Two coupled potential curves

(a) A particle on the line with two internal states has H = −d²/dx² + [[V₁, C], [C, V₂]] (ħ²/2m = 1), with V₁ = x² + x, V₂ = x² + 1 and C = x. Enclose its lowest energy E₀.
(b) As in (a), with V₁ = x² + 2x.
(c) As in (a), with V₁ = x² + 4x.

Bounds are rounded outwards (lower ones down, upper ones up). Gaps and percentages come from the rounded numbers as printed.

(a) Each channel obeys −d²/dx² ≥ W′ − W² with a W of its own. So with Uᵢ = Vᵢ + Wᵢ′ − Wᵢ², H ≥ E if U₁ > E and (U₁ − E)(U₂ − E) ≥ C² everywhere.

Take W₁ = W₂ = 2x/3 + 1/2, and E = 1/6. Then
  U₁ − E = 5x²/9 + x/3 + 1/4 = (5/9)(x + 3/10)² + 1/5
  U₂ − E = 5x²/9 − 2x/3 + 5/4
  (U₁ − E)(U₂ − E) − C² = 25x⁴/81 − 5x³/27 − 7x²/18 + x/4 + 5/16 = (x + 3/4)²[(25/81)(x − 21/20)² + 5/72] + 21/256
so E₀ ≥ 1/6 > 0.166.

Take W₁ = 4x/5 + 3/5 and W₂ = 3x/5 + 1/5, and E = 1/5. Then
  U₁ − E = 9x²/25 + x/25 + 6/25 = (9/25)(x + 1/18)² + 43/180
  U₂ − E = 16x²/25 − 6x/25 + 34/25
  (U₁ − E)(U₂ − E) − C² = 144x⁴/625 − 38x³/625 − 229x²/625 − 2x/625 + 204/625 = (144/625)(x² − 19x/144 − 1)² + (4/375)(x − 3)² + 287x²/3600
so E₀ ≥ 1/5 = 0.2.

Upper bound. Put exp(−a(x − bᵢ)²/2) in channel i, with overlap exp(−a(b₁ − b₂)²/4). For a = 1, b₁ = −2/3 and b₂ = −1, the channels' energies are 1/2 + 1/2 − 2/9 = 7/9 and 1/2 + 1/2 + 2 = 3, and their coupling is −5e^(−1/36)/6. So E₀ ≤ 17/9 − √((10/9)² + 25e^(−1/18)/36) < 0.514.

So 0.200 ≤ E₀ ≤ 0.514, a gap of 33% of the height above the lower adiabatic curve's minimum (0.964). Numerically (uncertified) E₀ ≈ 0.4992. On the same scale the lower bounds 0.166 and 0.200 miss it by 35% and 31%, and the upper by 1.5%.

(b) Take W₁ = W₂ = 2x/3 + 2/3, and E = −3/4. Then
  U₁ − E = 5x²/9 + 10x/9 + 35/36 = (5/9)(x + 1)² + 5/12
  U₂ − E = 5x²/9 − 8x/9 + 71/36
  (U₁ − E)(U₂ − E) − C² = 25x⁴/81 + 10x³/81 − 19x²/54 + 215x/162 + 2485/1296 = (25/81)(x² + x/5 − 3/2)² + (91/162)(x + 35/26)² + 3455/16848
so E₀ ≥ −3/4 = −0.75.

Take W₁ = 10x/11 + 1 and W₂ = x/2 + 1/4, and E = −7/12. Then
  U₁ − E = 21x²/121 + 2x/11 + 65/132 = (21/121)(x + 11/21)² + 137/308
  U₂ − E = 3x²/4 − x/4 + 97/48
  (U₁ − E)(U₂ − E) − C² = 63x⁴/484 + 45x³/484 − 315x²/968 + 43x/176 + 6305/6336 = (63/484)(x² + 5x/14 − 11/6)² + (1833/13552)(x + 5621/3666)² + 57979/241956
so E₀ ≥ −7/12 > −0.584.

For a = 1, b₁ = −5/4 and b₂ = −5/4, the channels' energies are 1/2 + 1/2 − 15/16 = 1/16 and 1/2 + 1/2 + 41/16 = 57/16, and their coupling is −5/4. So E₀ ≤ 29/16 − √((7/4)² + 25/16) = 29/16 − √74/4 < −0.338.

So −0.584 ≤ E₀ ≤ −0.338, a gap of 25% of the height above the lower adiabatic curve's minimum (0.993). Numerically (uncertified) E₀ ≈ −0.3480. On the same scale the lower bounds −0.750 and −0.584 miss it by 40% and 24%, and the upper by 1.0%.

(c) Take W₁ = W₂ = 2x/3 + 4/3, and E = −23/6. Then
  U₁ − E = 5x²/9 + 20x/9 + 49/18 = (5/9)(x + 2)² + 1/2
  U₂ − E = 5x²/9 − 16x/9 + 67/18
  (U₁ − E)(U₂ − E) − C² = 25x⁴/81 + 20x³/81 − 37x²/27 + 278x/81 + 3283/324 = (25/81)(x² + 2x/5 − 39/10)² + (80/81)(x + 89/40)² + 889/1620
so E₀ ≥ −23/6 > −3.834.

For a = 1, b₁ = −2 and b₂ = −2, the channels' energies are 1/2 + 1/2 − 4 = −3 and 1/2 + 1/2 + 5 = 6, and their coupling is −2. So E₀ ≤ 3/2 − √((9/2)² + 4) = 3/2 − √97/2 < −3.424.

So −3.834 ≤ E₀ ≤ −3.424, a gap of 41% of the height above the lower adiabatic curve's minimum (0.999). Numerically (uncertified) E₀ ≈ −3.4386. On the same scale the lower bound misses it by 40%, and the upper by 1.5%.